Weighted clusters for the spin-1/2 XXZ model on the trellis lattice, J = (1, 1, 1), Δ = 0.5

Spins 1/2 sit on the infinite trellis lattice (3³.4²). Its 2D cell has two sites (A1, A2), and A1(1,0) is A1 shifted by (1,0) cells. Each cell's five bonds form three symmetry classes:
class 1, J₁ = 1: A1–A1(1,0), A2–A2(1,0) (making chains)
class 2, J₂ = 1: A1–A2, A1–A2(1,0) (making chains)
class 3, J₃ = 1: A1–A2(0,1) (making dimers)
H = Σ J (SˣᵢSˣⱼ + SʸᵢSʸⱼ + Δ SᶻᵢSᶻⱼ) counts each bond once, with Δ = 0.5 and ħ = 1. Bound the ground-state energy per site, e.

Bounds are rounded outwards (lower ones down, upper ones up). Unless stated otherwise, gaps and percentages come from the printed numbers.

Let t₁, t₂, t₃ be the means of ⟨SˣSˣ + SʸSʸ⟩ over each class and z₁, z₂, z₃ those of ⟨SᶻSᶻ⟩ over each class. Then e = t₁ + t₂ + 0.5 t₃ + 0.5 z₁ + 0.5 z₂ + 0.25 z₃. One bond splits by its total Sᶻ, with levels −0.625, 0.375, 0.125. Term by term, e ≥ −(5/2) × 0.625 = −1.5625.

Any state bounds e from above. These repeat a unit along the given cell vectors, perhaps with commuting or disjoint gates on top, so that interval arithmetic can evaluate them on the infinite lattice.
optimized unit | repeated by | e ≤
ten unentangled spins | (3,−1) (2,1) | −0.4045
ten spins with 25 commuting gates exp(−iθSᶻSᶻ), one a bond, in local axes | (3,−1) (2,1) | −0.4831
one 14-site cluster | (3,−1) (1,2) | −0.4681
one 16-site cluster joined by three 4-site gates | (4,0) (2,−2) | −0.4902

For Anderson's cluster bound, spread one cell's total couplings, 2 for t₁, 2 for t₂, 1 for t₃, 1 for z₁, 1 for z₂ and 0.5 for z₃, over the matching terms in a cluster, to make an operator W. Averaged over its symmetry copies, ⟨W⟩ = 2e in the ground state, so e ≥ λ/2 for its lowest eigenvalue λ. The weights can be tuned, and other terms added with weights that cancel over equivalent places, since neither changes that average. These are six of 50 clusters tried with tuned weights, each the best trade-off of bound and simplicity in its size range, except V, picked as a weaker contrast:
I, A1 with its five neighbours: A1, A2(0,1), A2, A2(1,0), A1(1,0), A1(−1,0)
II, A1 with its five neighbours and two further sites: A1, A2(0,1), A2, A2(1,0), A1(1,0), A1(−1,0), A2(1,1), A2(−1,1)
III, a triangle with six of its seven neighbours and one further site: A1, A2, A2(1,0), A1(0,−1), A1(1,−1), A2(1,−1), A1(1,0), A1(−1,0), A2(−1,0), A2(2,0)
IV, A1 with its five neighbours and six further sites: A1, A2(0,1), A2, A2(1,0), A1(1,0), A1(−1,0), A2(1,1), A2(−1,1), A2(−1,0), A2(2,0), A1(2,0), A1(−2,0)
V, a class-3 bond with four of its eight neighbours and six further sites: A1, A2(0,1), A2, A1(0,1), A2(1,0), A1(−1,1), A1(0,−1), A1(1,−1), A2(0,2), A2(−1,2), A2(1,−1), A1(−1,2)
VI, A1 with its five neighbours and eight further sites: A1, A2(0,1), A2, A2(1,0), A1(1,0), A1(−1,0), A2(1,1), A2(−1,1), A1(0,1), A1(−1,1), A2(−1,0), A2(2,0), A1(2,0), A1(−2,0)

The table has certified lower bounds on e, with the number of free weights in brackets. The gap is from a row's best bound to the best trial state's energy, relative to that energy's magnitude, 0.4902.
cluster | sites | bonds by class | equal weights | tuned weights | added pair terms | added four-site terms | gap | seconds
I | 6 | 3+4+1 | −0.6766 | −0.5809 (4) | none free | −0.5808 (6) | 18% | 0.2
II | 8 | 5+4+3 | −0.6582 | −0.5713 (8) | −0.5671 (14) | −0.5623 (69) | 15% | 0.9
III | 10 | 6+8+2 | −0.6451 | −0.5624 (12) | −0.5606 (24) | not run | 14% | 1
IV | 12 | 9+8+3 | −0.6420 | −0.5514 (16) | −0.5467 (42) | not run | 12% | 3
V | 12 | 4+8+5 | −0.7238 | −0.6892 (6) | −0.6827 (14) | not run | 39% | 0.9
VI | 14 | 10+12+3 | −0.6405 | −0.5459 (22) | −0.5421 (62) | not run | 11% | 35
On VI, tuned weights close 63% of the gap from −0.6405 and added pair terms 2.5%. The 10 sites of III beat the 12 of V by 0.1221.

Number the sites of III from 1 to 10. Each row's terms share its weight evenly.
for | terms | equal weight | mean in a ground state of that W | tuned weight
t₁ | 1–7, 1–8 | 2/3 | −0.312 | 0.06
t₁ | 2–3 | 1/3 | −0.132 | 0.95
t₁ | 2–9, 3–10 | 2/3 | −0.174 | 0.93
t₁ | 4–5 | 1/3 | −0.124 | 0.06
t₂ | 1–2, 1–3 | 0.5 | −0.082 | 1.07
t₂ | 2–8, 3–7 | 0.5 | 0.060 | 0.55
t₂ | 4–6, 5–6 | 0.5 | −0.145 | 0.02
t₂ | 7–10, 8–9 | 0.5 | −0.326 | 0.36
t₃ | 2–4, 3–5 | 1 | −0.407 | 1
z₁ | 1–7, 1–8 | 1/3 | −0.126 | 0.09
z₁ | 2–3 | 1/6 | −0.047 | 0.35
z₁ | 2–9, 3–10 | 1/3 | −0.067 | 0.48
z₁ | 4–5 | 1/6 | −0.046 | 0.08
z₂ | 1–2, 1–3 | 0.25 | −0.026 | 0.5
z₂ | 2–8, 3–7 | 0.25 | 0.014 | 0.43
z₂ | 4–6, 5–6 | 0.25 | −0.065 | −0.02
z₂ | 7–10, 8–9 | 0.25 | −0.143 | 0.09
z₃ | 2–4, 3–5 | 0.5 | −0.186 | 0.5
Equal weights let t₂ be −0.326 on 7–10 but 0.060 on the equivalent 2–8. Tuning gives these two terms the weights 0.18 and 0.28, and both means become −0.083 in a mixture of the tuned W's lowest states. For total Sᶻ = 0, 1, 2, 3, 4, W's lowest levels are −1.1248, −1.1246, −1.0970, −1.0464, −0.6234, and no other sector goes below the least of them. With these rounded weights, interval Cholesky factorization proves W ≥ −1.1248, so e ≥ −0.5624.

That optimum still tells apart operators that the lattice makes equivalent. Added terms equalize the sets (a), (b) and (c) in turn, each the best of up to four tried, using five of the twelve further free weights.
set | added terms | mean just before its turn | weight
(a) | SˣSˣ + SʸSʸ on 1–4, 1–5 | 0.064 | 0.18
(a) | SˣSˣ + SʸSʸ on 2–6, 3–6 | 0.058 | −0.33
(a) | SˣSˣ + SʸSʸ on 4–8, 5–7 | 0.066 | 0.15
(b) | Sᶻ₁Sᶻ₅, Sᶻ₁Sᶻ₄ | 0.014 | −0.04
(b) | Sᶻ₂Sᶻ₆, Sᶻ₃Sᶻ₆ | 0.013 | −0.06
(b) | Sᶻ₅Sᶻ₇, Sᶻ₄Sᶻ₈ | 0.021 | 0.1
(c) | SˣSˣ + SʸSʸ on 1–9, 1–10 | 0.163 | 0.09
(c) | SˣSˣ + SʸSʸ on 2–7, 3–8 | 0.158 | −0.09
The 18 earlier weights are now 0.18, 0.99, 0.81, 0.02, 1.05, 0.66, −0.05, 0.34, 1, −0.03, 0.31, 0.63, 0.09, 0.44, 0.49, −0.04, 0.11, 0.5. With this rounding, W ≥ −1.1234, so e ≥ −0.5617, a gain of 0.0007. With unrounded weights, the three steps bring 54%, 26% and 20% of the gain. The table's −0.5606 comes from a separate certificate, with all 24 free weights tuned to seven decimals.

The best lower bound is the table's entry for VI with added pair terms, whose certificate isn't printed. So −0.5421 ≤ e ≤ −0.4902, which is 0.0857 to 0.1376 below the unentangled state's −0.4045. Diagonalizing 14 sites with periods (3,−1) (1,2) gives an uncertified −0.5446, which the lower bound rules out for the infinite lattice.
uncertified mean | optimum of cluster VI | best trial state | difference × coefficient in e
t₁ | −0.2355 | −0.2480 | −0.0125
t₂ | −0.0657 | −0.0342 | 0.0315
t₃ | −0.3279 | −0.2876 | 0.0202
z₁ | −0.0704 | −0.0651 | 0.0027
z₂ | −0.0248 | −0.0198 | 0.0025
z₃ | −0.1173 | −0.0873 | 0.0075
The last column adds up to 0.0519, which is cluster VI's gap.

Retuning cluster IV, without added terms, at other values of Δ gives these bounds, beside some of its uncertified means:
Δ | e ≥ | z₁ | z₂ | z₃
−0.1 | −0.4676 | −0.05 | −0.01 | −0.09
0.1 | −0.4920 | −0.06 | −0.02 | −0.10
0.3 | −0.5198 | −0.07 | −0.03 | −0.11
0.7 | −0.5871 | −0.09 | −0.04 | −0.13
0.9 | −0.6268 | −0.10 | −0.04 | −0.15
1.3 | −0.7163 | −0.12 | −0.04 | −0.17
Used as a trial state at another Δ, the original ground state has energy e + (z₁ + z₂ + 0.5 z₃)(Δ − 0.5), which can't be below that row's bound. Since e ≤ −0.4902, Δ = 1.3 gives z₁ + z₂ + 0.5 z₃ ≥ (−0.7163 + 0.4902)/0.8 ≥ −0.283 and Δ = −0.1 gives z₁ + z₂ + 0.5 z₃ ≤ (−0.4676 + 0.4902)/(−0.6) ≤ −0.037.